Thermal correlation of the spin-½ Heisenberg ferromagnet on the chain at T = 6

The infinite chain has a site at each integer. Bonds join sites that differ by 1. Each site has Pauli matrices σ = (X, Y, Z), and H is the sum of −σᵢ·σⱼ over bonds. Bound ⟨Z₁Z₂⟩, where spin 1 is on the site at 0 and spin 2 is on the site at 1, in any equilibrium state at temperature T = 6 that has all of H's symmetries.

Bounds are rounded outwards (lower ones down, upper ones up), unless marked "about". Gaps come from the printed numbers.

In equilibrium no local operator a can lower the free energy, which gives the energy–entropy balance ⟨a†[H,a]⟩/T ≥ ⟨a†a⟩ ln(⟨a†a⟩/⟨aa†⟩). The right side is convex, and so at least its tangent (1 + t)⟨a†a⟩ − c⟨aa†⟩ whenever c ≥ eᵗ.

Let spins 3 and 4 be those at positions −1 and 2. Then [H, Z₁] = 2iY₁X₂ + 2iY₁X₃ − 2iX₁Y₂ − 2iX₁Y₃, and so on. Symmetry, with complex conjugation, reduces the averages needed below to m₁ = ⟨Z₁Z₂⟩ and m₂ = ⟨Z₂Z₃⟩. Each inequality is scaled to whole numbers.

For a lower bound:
a = X₁X₂ − Y₁Y₂ has ⟨a†a⟩ = 2 + 2m₁, ⟨aa†⟩ = 2 + 2m₁ and ⟨a†[H,a]⟩ = 16m₁ + 8m₂, and with t = 0, c = 1 gives 2m₁ + m₂ ≥ 0.
a = X₂ − X₁ − iY₁Z₂ + iZ₁Y₂ has ⟨a†a⟩ = 4 − 12m₁, ⟨aa†⟩ = 4 + 4m₁ and ⟨a†[H,a]⟩ = −16 + 72m₁ − 24m₂, and with t = −1/4, c = 11/14 gives −53 + 507m₁ − 84m₂ ≥ 0.
Added with weights 75, 1, these make −53 + 657m₁ − 9m₂ ≥ 0. As no m exceeds 1 in size, m₁ ≥ 44/657, about 0.067.

For an upper bound:
a = X₁X₂ + Y₁Y₂ + Z₁Z₂ has ⟨a†a⟩ = 3 − 6m₁, ⟨aa†⟩ = 3 − 6m₁ and ⟨a†[H,a]⟩ = 24m₁ − 24m₂, and with t = 0, c = 1 gives m₁ − m₂ ≥ 0.
a = X₂ − X₁ + iY₁Z₂ − iZ₁Y₂ has ⟨a†a⟩ = 4 + 4m₁, ⟨aa†⟩ = 4 − 12m₁ and ⟨a†[H,a]⟩ = 16 + 40m₁ + 8m₂, and with t = 1, c = 11/4 gives 17 − 103m₁ + 4m₂ ≥ 0.
Added with weights 3, 1, these make 17 − 100m₁ + m₂ ≥ 0. As no m exceeds 1 in size, m₁ ≤ 9/50, about 0.180.

Imposing this for every a on k connected sites, at 12 equally spaced t up to ±1.1, with stationarity and positive density matrices on k + 1 sites, is a semidefinite program. Gaps are relative to a 14-site cluster's uncertified 0.13.
k | shapes of k sites | unknown averages | m₁ ≥ | m₁ ≤ | gap | time
1 | 1 | 1 | −0.004 | 0.334 | 260% | 0.3 s
2 | 1 | 2 | 0.080 | 0.169 | 68% | 0.09 s
3 | 1 | 7 | 0.111 | 0.151 | 31% | 0.2 s
4 | 1 | 16 | 0.124 | 0.144 | 15% | 4 s

At k = 4, the range is [−0.623, 0.334] without the balance inequalities, [0.124, 0.241] with only the negative t, [0.096, 0.144] with only the positive t, and [0.123, 0.147] with four t up to ±0.9. Leaving out stationarity changes neither end by as much as 0.001. At other temperatures, with the t spaced to suit, it is [0.039, 0.041] at T = 24, [0.072, 0.079] at T = 12, [0.182, 0.233] at T = 3 and [0.218, 0.309] at T = 3/2.